Local-energy lower bounds in the Pᵉ sector of charges −2, −3, +6 with masses 6, 1, 6

Particles 1, 2 and 3 have charges −2, −3, +6 and masses 6, 1, 6, and move in continuous space. With ħ = 1,
H = p₁²/12 + p₂²/2 + p₃²/12 − 12/r₁ − 18/r₂ + 6/r₁₂,
where r₁ and r₂ are measured from particle 3 and p₃ = −p₁ − p₂.
The Pᵉ sector has L = 1 and even parity. It has no s orbitals, so its continuum starts at E∞ = −54, the 2p energy of the pair (1, 3), whose reduced mass is 3. Bound the bottom E₁ of its spectrum from below without knowing any higher level, with gaps relative to the binding energy B = E∞ − E₁.

Bounds and the final range are rounded outwards (lower ends down, upper ends up). Gaps come from the printed numbers.

Barta's inequality. Every function of the sector with L_z = 1 is A times a function of r₁, r₂, r₁₂, with wⱼ = xⱼ + iyⱼ and A = w₁z₂ − z₁w₂. Take φ = N exp(−S) with N = A, which needn't be normalizable. Writing ψ = φf gives ⟨H⟩ = ∫ |φ|² Σᵢ|∇ᵢf|²/(2mᵢ) + ⟨Hφ/φ⟩, so E₁ is at least the infimum of the local energy Hφ/φ = V + Σᵢ(ΔᵢS − |∇ᵢS|² + 2∇ᵢS·∇ᵢN/N)/(2mᵢ), as the kinetic energy annihilates N. The poles of the potential V cancel if S's slope in each distance is exactly that pair's reduced mass times its attraction, divided by 1 plus the order of N's zero where that pair meets, here 3 × 12/2, (6/7) × 18/2 and −(6/7) × 6/2. That gives S₀ = 18r₁ + (54/7)r₂ − (18/7)r₁₂ and, with θᵢ the angle at particle i,
Hφ/φ = −648/7 + (54/7) cos θ₁ + (972/49) cos θ₂ − (162/7) cos θ₃.
This is least on a straight line, since a stationary triangle would need all three cosines' coefficients to share a strict sign. With particle 1, 2 or 3 in the middle it is −5076/49, −6264/49 or −2052/49, so E₁ ≥ −6264/49. Dropping the repulsion and p₃² gives −148.5, which is worse. From above, 140 Hylleraas terms give E₁ ≤ −71.0800, which sets the scale B ≈ 17.08.

Cubic corrections. Take S = S₀ + P/(ℓ² + r₁² + r₂²) with ℓ = 0.4, where the cubic P leaves those slopes unchanged wherever two particles meet. Hφ/φ is concave in P, so the best P solves a convex problem. Its terms were dropped one at a time, always the one least missed on a sample of triangles. The table admits them in the reverse order, and gives the best bound so far:
term added | E₁ ≥ | gap/B
r₁₂² | −6264/49 | 3.3
r₁(r₂² − r₁₂²) | −108.5 | 2.2
r₂³ | −98.1 | 1.6
r₁³ | −94.2 | 1.4
r₂(r₁² − r₁₂²) | −91.6 | 1.2
r₁₂³ | −88.9 | 1.0
[r₁r₂(r₁ + r₂ − r₁₂) + r₁₂(r₁² + r₂²)/2] | −82.6 | 0.67
r₁² | −81.8 | 0.63
r₂² | −80.55 | 0.55
r₁₂(r₁² − r₂²) | −80.35 | 0.54
With all the terms, ℓ = 0.07 gives −83.3, ℓ = 0.2 gives −81.3, ℓ = 0.8 gives −81.9 and ℓ = 2 gives −95.9.

Certificates. Clearing denominators turns Hφ/φ − E into a polynomial of degree 11, and its Bernstein coefficients are checked to be nonnegative on boxes of size and shape that cover all triangles, however large. With P's coefficients rounded, which can cost a little,
P = 0.54r₁₂² − 2.8r₁(r₂² − r₁₂²) proves E₁ ≥ −108.7;
P = 1.24r₁₂² − 3.41r₁³ − 2.5r₂³ − 1.51r₁(r₂² − r₁₂²) proves E₁ ≥ −94.3;
P = 1.7r₁² + 0.75r₂² + 0.99r₁₂² − 8.2r₁³ − 5.2r₂³ − 2.4r₁₂³ − 3.3r₁(r₂² − r₁₂²) − 4.2r₂(r₁² − r₁₂²) + 3.5[r₁r₂(r₁ + r₂ − r₁₂) + r₁₂(r₁² + r₂²)/2] proves E₁ ≥ −80.8. On a few triangles, the local energy of S₀ compares as follows with that for the last P, whose three parts use the unrounded slopes:
r₁, r₂, r₁₂ | Hφ/φ for S₀ | S's three slopes | V | terms linear in S | quadratic term | Hφ/φ
0.1, 0.2, 0.3 | −41.9 | 18.7, 7.28, 0.598 | −190.0 | 209.1 | −72.8 | −53.7
0.1, 0.5, 0.6 | −41.9 | 18.5, 3.42, 1.70 | −146.0 | 141.6 | −66.1 | −70.5
0.2, 0.1, 0.1 | −127.8 | 16.5, 7.52, −0.860 | −180.0 | 209.6 | −103.9 | −74.3
0.2, 0.3, 0.4 | −64.1 | 16.9, 5.47, 1.54 | −105.0 | 97.6 | −73.0 | −80.4
0.2, 1, 1 | −74.7 | 18.1, 1.65, 2.11 | −72.0 | 67.5 | −63.1 | −67.6
0.3, 0.4, 0.5 | −72.1 | 15.2, 4.49, 2.01 | −73.0 | 59.9 | −62.7 | −75.8
0.5, 0.2, 0.4 | −106.7 | 10.8, 7.60, 1.41 | −99.0 | 107.7 | −62.2 | −53.5
0.6, 0.8, 1 | −72.1 | 13.4, 3.68, 2.20 | −36.50 | 25.07 | −50.14 | −61.57

What holds the cubic bound down at ℓ = 0.4. The dual optimum (uncertified) is a distribution over the triangles where Hφ/φ is least. Each row merges nearby triangles and shows the heaviest:
weight | r₁, r₂, r₁₂
59% | 0.193, 0.356, 0.449
19% | 0.013, 0.280, 0.267 (flat)
9% | infinitely large, as 1.00 : 1.00 : ≈ 0 (flat)
7% | 0.114, 0.114, ≈ 0 (flat)
2% | infinitely large, as 1.00 : ≈ 0 : 1.00 (flat)
2% | infinitely large, as 0.92 : 0.34 : 1.00
2% | all others

Higher degrees. Take S = S₀ + P/(ℓ² + r₁² + r₂²)ⁿ, with P of degree 2n + 1 and ℓ from a coarse scan:
n | coefficients | ℓ | E₁ ≥ | gap/B | seconds
1 | 10 | 0.4 | −80.35 | 0.54 | 1
2 | 40 | 0.3 | −71.878 | 0.047 | 7
3 | 98 | 0.2 | −71.1494 | 0.0041 | 50
So −71.1494 ≤ E₁ ≤ −71.0800. The binding energy lies between 17.0800 and 17.1494.